Sums of squares for a spin-½ chain with XIZ, YY and X terms

Each site n ∈ ℤ has a spin ½, with Pauli matrices Xₙ, Yₙ, Zₙ, and

H = Σₙ [XₙZₙ₊₂ − 1.5 YₙYₙ₊₁ + 2 Xₙ].

Bound the ground-state energy per site, e, by writing H as a constant plus squares.

Bounds are rounded outwards (lower ones down, upper ones up). Gaps come from the printed numbers, unless stated otherwise.

Term by term, e ≥ −4.5. Anticommuting terms do better: (X₁Z₃ − 1.5Y₂Y₃ + 2X₃)² = 7.25, so e ≥ −√7.25 ≥ −2.693.

A square A†A has a nonnegative mean, and a Pauli string's lies in [−1, 1]. Write ≃ for equality once summed over translates.
A = 8Y₁ − 12Y₃ + 9iZ₃ has A†A = 289 + 216X₃ − 192Y₁Y₃ ≃ 289 + 216X₁ − 192Y₁Y₃.
B = 10 + 7X₃ − 3Y₂Y₃ − 3Y₃Y₄ + 4X₁Z₃ has B†B = 183 + 140X₃ − 60Y₂Y₃ − 60Y₃Y₄ + 80X₁Z₃ + 18Y₂Y₄ ≃ 183 + 140X₁ − 120Y₁Y₂ + 80X₁Z₃ + 18Y₁Y₃.
The summand of H is then ≃ 0.00116 A†A + 0.0125 B†B − 2.62274 − 0.00056 X₁ − 0.00228 Y₁Y₃, so e ≥ −2.62274 − 0.00056 − 0.00228 = −2.62558.

A better choice:
C = Y₁ − 2iZ₃ − iX₁Z₃ + 2Y₁X₃ has C†C = 10 + 4X₁ + 4X₃ − 8Y₁Y₃ − 2Z₁Z₃ ≃ 10 + 8X₁ − 8Y₁Y₃ − 2Z₁Z₃.
D = 9 + iY₁ + 6X₃ − 2iY₃ − 2Z₃ − 3Y₂Y₃ − 3Y₃Y₄ + 3X₁Z₃ + X₃Z₅ has D†D = 154 − 12X₁ + 116X₃ − 12Z₃ + 12Z₅ − 54Y₂Y₃ − 54Y₃Y₄ − 12X₁X₃ + 54X₁Z₃ − 4Y₁Y₃ − 6Z₁Z₃ + 18Y₂Y₄ + 18X₃Z₅ + 4Z₃Z₅ ≃ 154 + 104X₁ − 108Y₁Y₂ − 12X₁X₃ + 72X₁Z₃ + 14Y₁Y₃ − 2Z₁Z₃.
E = 2Y₁ − 4Y₃ + 3iZ₃ − 3X₁Y₃ + 2iX₁Z₃ has E†E = 42 + 36X₁ + 36X₃ + 34X₁X₃ − 16Y₁Y₃ + 8Z₁Z₃ ≃ 42 + 72X₁ + 34X₁X₃ − 16Y₁Y₃ + 8Z₁Z₃.
The summand of H is then ≃ 0.0116 C†C + 0.01389 D†D + 0.0064 E†E − 2.52386 + 0.00184 X₁ + 0.00012 Y₁Y₂ − 0.05092 X₁X₃ − 0.00008 X₁Z₃ + 0.00074 Y₁Y₃ − 0.00022 Z₁Z₃, so e ≥ −2.57778, after subtracting the sizes of the leftover strings.

Matrix-product states of bond dimension χ give e ≤ −2.459 (χ = 2), −2.4700 (χ = 4) and −2.4703 (χ = 8 to 32). From its unrounded means, the best has ⟨C†C⟩ = 1.57, ⟨D†D⟩ = 3.99 and ⟨E†E⟩ = 2.2. With their weights these contribute 0.018 + 0.055 + 0.014 = 0.087 to its excess of about 0.107 over −2.57778, and the leftover strings the rest. The best product state found has −2.2500, which puts the correlation energy at about 0.2203. Gaps to −2.4703 below are fractions of that.

A semidefinite program finds the best squares built from all strings, of limited length, in a window of sites, with leftover terms of H bounded by their size:

most factors | most sites spanned | window | strings | e ≥ | gap | time
1 | 1 | 4 | 13 | −2.710 | 109% | 0.01 s
1 | 1 | 12 | 37 | −2.622 | 69% | 0.02 s
2 | 2 | 4 | 40 | −2.553 | 38% | 0.03 s
2 | 2 | 10 | 112 | −2.485 | 6.7% | 0.3 s
2 | 3 | 6 | 100 | −2.481 | 4.9% | 0.2 s
3 | 3 | 4 | 112 | −2.553 | 38% | 0.1 s
3 | 3 | 6 | 208 | −2.481 | 4.9% | 2 s
2 | 3 | 10 | 184 | −2.4718 | 0.68% | 2 s

So −2.4718 ≤ e ≤ −2.4703. The lower bound comes from the row (2, 3, 10), by a separate certificate that is not printed. The row (2, 3, 6) falls from −2.481 to −2.482 when the squares may not use Zₙ anywhere, −2.482 without Yₙ, −2.482 without Xₙ, −2.482 without YₙYₙ₊₁, −2.482 without XₙYₙ₊₁ and −2.482 without YₙZₙ₊₁. Dropping the identity or ZₙYₙ₊₁ alone widens its unrounded gap by under 2%. Other strings, which it uses no more than these, were not tested.

uncertified mean | best row's optimum | trial state
XₙZₙ₊₂ | −0.326 | −0.326
YₙYₙ₊₁ | 0.358 | 0.351
Xₙ | −0.805 | −0.809
XₙXₙ₊₂ | 0.647 | 0.653
YₙYₙ₊₂ | 0.252 | 0.240
ZₙZₙ₊₂ | 0.015 | 0.016